Stark shift of chlorine peroxide at 60 kV/cm

Treat chlorine peroxide (SMILES ClOOCl), with the dihedral Cl–O–O–Cl near 85°, as a rigid rotor with principal axes a, b and c, ignoring nuclear spin and any torsion or inversion (whose tunnelling can average away a component of a real dipole). Its calculated dipole (B3LYP/def2-TZVPPD) is 0.53 D along the b axis. With no angular momentum about the field, a state is a function of the field's direction n = (x, y, z) in the frame (a, b, c). In GHz, with its rounded rotational constants, a coupling of 0.5034 per D·kV/cm and L = −i n×∇ on the unit sphere,

H = 13.4 L_x² + 2.28 L_y² + 2.04 L_z² − 16y.

Bound its lowest eigenvalue E, and how well 60 kV/cm orients the dipole. All claims are about this model, not about experiment.

Bounds, including derived ones and any figure marked "at least", are rounded outwards (lower ones down, upper ones up). Gaps and percentages come from the printed bounds.

The field term alone gives E ≥ −16. To use the kinetic energy, take Barta's bound E ≥ min Hψ/ψ with ψ = exp(k·n). The linear part of this local energy is (15.44k_y − 16)y, when k_x = k_z = 0, and the rest is −13.4(n×k)_x² − 2.28(n×k)_y² − 2.04(n×k)_z². Cancelling the linear part, with k ≈ (0, 1.04, 0), proves E ≥ −14.39. The better choice k = (0, 0.6, 0) has

Hψ/ψ ≈ −6.736y − 0.734x² − 4.824z².

Add 4.83(x² + y² + z² − 1), which is zero, and complete the squares:

4.096x² + 4.83(y − 0.6973)² + 0.006z² − 7.179.

Done in exact fractions, this gives E ≥ −7.18.

From above, k = (0, 0.9, 0) has |⟨n⟩| = coth 2|k| − 1/(2|k|) = 0.50063, with |k| = 0.90000, and energy (0.50063/0.90000)(7.72·0.9² − 16·0.9). Hence E ≤ −4.53.

For a convergent ladder, keep the spherical harmonics up to J, and within the rest replace the field term by its minimum, −16. That lowers H and leaves only shell J + 1 coupled; higher shells lie above 2.04(J + 2)(J + 3) − 16. At J = 0 the coupled levels solve E = −16²/[3(−0.56 − E)], the rest of shell 1 lies at −11.68 and −0.32, and the bound is the least of all these.

J | lower | Ritz (upper) | gap/|E| | time
0 | −12 | 0 | 256% | 7 ms
1 | −6.0 | −4.3 | 36% | 5 ms
2 | −4.695 | −4.664 | 0.66% | 6 ms
3 | −4.68273 | −4.68217 | 0.012% | 5 ms
4 | −4.6825743 | −4.6825686 | 0.00012% | 7 ms
5 | −4.6825732 | −4.6825731 | 2.1×10⁻⁶% | 8 ms

So the exponentials miss E by 53% from below and 3.3% from above, and the ladder passes them at J = 1 and J = 2. Second-order perturbation theory, −(16²/15.44)/3 = −5.527, is too low by at least 0.84. Harmonic libration about the field, with quanta 8.080 and 20.71, gives half their sum less 16, or −1.605, too high by at least 3.0.

E is concave in the field, and its slope against the relative field is −16⟨cos⟩, for the angle between dipole and field. At 59.4 and 60.6 kV/cm it is at least −4.60148 and −4.76413, against at most −4.68257 midway. So (−4.60148 + 4.68257)/0.01 ≤ 16⟨cos⟩ ≤ (−4.68257 + 4.76413)/0.01, and for chlorine peroxide ⟨cos⟩ lies in [0.5068, 0.5098]. The next eigenvalue of this H, 4.32 above E without a field, lies in [1.822134, 1.822136] by the last row's matrices, which is 6.50470 to 6.50471 above it.

Gaps and ratios use the printed bounds unless stated. Intermediate decimals and uncertified values are each rounded from full precision, but the libration estimate uses the printed ones. The comparisons with E use the table's best bounds, which are tighter than the worked exponentials'.